Order of two Bloch levels at Γ in a hexagonal lattice with space group P3̄m1

A particle in the infinite continuum has H = −∇² + V, with

V = 0.1 C₁ + 0.1 C₂
C₁ = cos(x + z) + cos(y − z) + cos(x − y − z)
C₂ = cos(x − z) + cos(y + z) + cos(x − y + z)

The coordinates are the phases bᵢ·r of the cell's reciprocal basis, so ∇² = ∂x² + ∂x∂y + ∂y² + 0.5∂z², with energies in units of ħ²b₁²/2m. Reciprocal vectors G = (h, j, l) have integer entries, and |G|² = h² + hj + j² + 0.5l².

At Bloch vector k = (0, 0, 0), sector A is odd under (x, y, z) → (−y, −x, z) and (y, x, −z). Sector B is even under (y, x, −z), and odd under (−y, −x, z). Bound their lowest levels, E_A and E_B, and Δ = E_B − E_A.

Bounds are rounded outwards (lower ones down, upper ones up). Percentages, and bounds on Δ for this V, come from the printed numbers.

Term by term, V ≥ v = −(0.1×3 + 0.1×3) = −0.6.

Sector A has symmetrized waves of kinetic energy 1, 1.5, 1.5, …, of which 14 are needed.

function | kinetic energy t | mean square
f₁ = cos x − cos y | 1 | 1
f₂ = cos(x + z) − cos(y − z) | 1.5 | 1
f₃ = cos(x − z) − cos(y + z) | 1.5 | 1
f₄ = cos(2x − y) − cos(x − 2y) | 3 | 1
f₅ = cos(x − 2z) − cos(y + 2z) | 3 | 1
f₆ = cos(2x − y + z) − cos(x − 2y + z) | 3.5 | 1
f₇ = cos(2x − y − z) − cos(x − 2y − z) | 3.5 | 1
f₈ = sin(x + y) sin z | 3.5 | 1/4
f₉ = cos 2x − cos 2y | 4 | 1
f₁₀ = cos(2x + z) − cos(2y − z) | 4.5 | 1
f₁₁ = cos(2x − z) − cos(2y + z) | 4.5 | 1
f₁₂ = cos(2x − y + 2z) − cos(x − 2y + 2z) | 5 | 1
f₁₃ = sin(x + y) sin 2z | 5 | 1/4
f₁₄ = cos(2x + 2z) − cos(2y − 2z) | 6 | 1

C₁f₁ = −(1/2) f₃ + (1/2) f₇ + f₈ + (1/2) f₁₀
C₂f₁ = −(1/2) f₂ + (1/2) f₆ − f₈ + (1/2) f₁₁
Vf₁ = −0.05 f₂ − 0.05 f₃ + 0.05 f₆ + 0.05 f₇ + 0.05 f₁₀ + 0.05 f₁₁
C₁f₂ = (1/2) f₄ − (1/2) f₅ + (1/2) f₁₄
C₂f₂ = −(1/2) f₁ + (1/2) f₉ + (1/2) f₁₂ − f₁₃
Vf₂ = −0.05 f₁ + 0.05 f₄ − 0.05 f₅ + 0.05 f₉ + 0.05 f₁₂ − 0.1 f₁₃ + 0.05 f₁₄

So f₁ has energy θ = 1, and squared couplings (after normalization) w₂ = 0.05² = 0.0025, w₃ = 0.05² = 0.0025, w₆ = 0.05² = 0.0025, w₇ = 0.05² = 0.0025, w₁₀ = 0.05² = 0.0025 and w₁₁ = 0.05² = 0.0025. Orthogonal to f₁ and f₂, H ≥ t + v ≥ 1.5 − 0.6 = 0.9. So E = 0.878 is a lower bound if the Schur complement of H − E on f₁ and f₂ is nonnegative. Each other function lowers that by at most the product of its couplings over t + v − E, which leaves [[a, b], [b, c]], with
a = 0.122 − 0.0025/0.022 − 0.005/2.022 − 0.005/3.022 ≥ 0.0042
c = 0.622 − 0.005/1.522 − 0.0025/2.522 − 0.005/3.522 − 0.0025/4.522 ≥ 0.6157
b = −0.05
As a > 0 and ac ≥ b², E_A ≥ 0.878. From above, f₁ + u f₂ has energy (1 − 0.1 u + 1.5 u²)/(1 + u²), and u = 0.099 gives E_A ≤ 0.996.

Sector B starts at t = 1, 1.5, 1.5, …, of which 15 are needed.

function | t | mean square
g₁ = sin x + sin y | 1 | 1
g₂ = sin(x + z) + sin(y − z) | 1.5 | 1
g₃ = sin(x − z) + sin(y + z) | 1.5 | 1
g₄ = sin(2x − y) − sin(x − 2y) | 3 | 1
g₅ = sin(x + y) | 3 | 1/2
g₆ = sin(x − 2z) + sin(y + 2z) | 3 | 1
g₇ = sin(2x − y + z) − sin(x − 2y + z) | 3.5 | 1
g₈ = sin(2x − y − z) − sin(x − 2y − z) | 3.5 | 1
g₉ = sin(x + y) cos z | 3.5 | 1/4
g₁₀ = sin 2x + sin 2y | 4 | 1
g₁₁ = sin(2x + z) + sin(2y − z) | 4.5 | 1
g₁₂ = sin(2x − z) + sin(2y + z) | 4.5 | 1
g₁₃ = sin(2x − y + 2z) − sin(x − 2y + 2z) | 5 | 1
g₁₄ = sin(x + y) cos 2z | 5 | 1/4
g₁₅ = sin(2x + 2z) + sin(2y − 2z) | 6 | 1

C₁g₁ = (1/2) g₃ + (1/2) g₈ + g₉ + (1/2) g₁₁
C₂g₁ = (1/2) g₂ + (1/2) g₇ + g₉ + (1/2) g₁₂
Vg₁ = 0.05 g₂ + 0.05 g₃ + 0.05 g₇ + 0.05 g₈ + 0.2 g₉ + 0.05 g₁₁ + 0.05 g₁₂
C₁g₂ = (1/2) g₄ + g₅ + (1/2) g₆ + (1/2) g₁₅
C₂g₂ = (1/2) g₁ + (1/2) g₁₀ + (1/2) g₁₃ + g₁₄
Vg₂ = 0.05 g₁ + 0.05 g₄ + 0.1 g₅ + 0.05 g₆ + 0.05 g₁₀ + 0.05 g₁₃ + 0.1 g₁₄ + 0.05 g₁₅

Here θ = 1, and w₂ = 0.05² = 0.0025, w₃ = 0.05² = 0.0025, w₇ = 0.05² = 0.0025, w₈ = 0.05² = 0.0025, w₉ = 0.2²/4 = 0.01, w₁₁ = 0.05² = 0.0025 and w₁₂ = 0.05² = 0.0025. Keeping g₁ and g₂, with E = 0.877 below 1.5 − 0.6:
a = 0.123 − 0.0025/0.023 − 0.015/2.023 − 0.005/3.023 ≥ 0.0052
c = 0.623 − 0.01/1.523 − 0.0025/2.523 − 0.005/3.523 − 0.0025/4.523 ≥ 0.6134
b = 0.05
As a > 0 and ac ≥ b², E_B ≥ 0.877. From above, g₁ + u g₂ has energy (1 + 0.1 u + 1.5 u²)/(1 + u²), and u = −0.099 gives E_B ≤ 0.996.

So far −0.119 ≤ Δ ≤ 0.118, which leaves the order open. Now let P project on a sector's n functions of least kinetic energy, listed above or not. Ritz's upper bound ignores the rest. Schur's lower bound keeps the couplings to them, but lowers V to −0.6 among them. Aronszajn's lowers W = V + 0.6 ≥ 0 to WP(PWP)⁻¹PW, and also bounds the second level, which Temple's inequality needs.

sector | n | Ritz (upper) | Schur | Aronszajn | Temple | (upper − best lower)/splitting | time
A | 1 | 1.00 | 0.86 | 0.86 | no bound | 3334% | 4 ms
A | 3 | 0.9902 | 0.9857 | 0.9858 | 0.9700 | 105% | 4 ms
A | 9 | 0.9882 | 0.9864 | 0.9864 | 0.9782 | 43% | 3 ms
A | 22 | 0.9867297 | 0.9867280 | 0.9867280 | 0.9867056 | 0.040% | 6 ms
A | 49 | 0.98672819 | 0.98672818 | 0.98672818 | 0.98672811 | 0.00024% | 8 ms
B | 1 | 1.00 | 0.86 | 0.86 | no bound | 3334% | 4 ms
B | 3 | 0.9902 | 0.9805 | 0.9806 | 0.9493 | 229% | 4 ms
B | 7 | 0.9901 | 0.9804 | 0.9807 | 0.9499 | 224% | 4 ms
B | 16 | 0.982566 | 0.982524 | 0.982524 | 0.982175 | 1.0% | 4 ms
B | 43 | 0.98252887 | 0.98252867 | 0.98252867 | 0.98252547 | 0.0048% | 8 ms

Hence −0.00419952 ≤ Δ ≤ −0.00419931, and B is lower. Among all the levels at this k (uncertified), E_A is shared by bands 7 and 8 and E_B is shared by bands 5 and 6.

First-order perturbation theory gives Δ = 0, missing the splitting. Second order gives 1 − 0.005/0.5 − 0.005/2.5 − 0.005/3.5 ≈ 0.986571 for A, which is provably too low, by about 3.7% of |Δ|. For B it gives 1 − 0.005/0.5 − 0.015/2.5 − 0.005/3.5 ≈ 0.982571, which is provably too high, by about 1.0% of |Δ|.

By Hellmann–Feynman, ⟨C⟩ is a level's slope in that term's amplitude. Every term has mean 0 in f₁ and g₁. The means in the converged states are uncertified.

term | mean in state A | in state B
C₁ | −0.13 | −0.18
C₂ | −0.13 | −0.18

Removing any one term leaves a proved |Δ| ≤ 0.000001.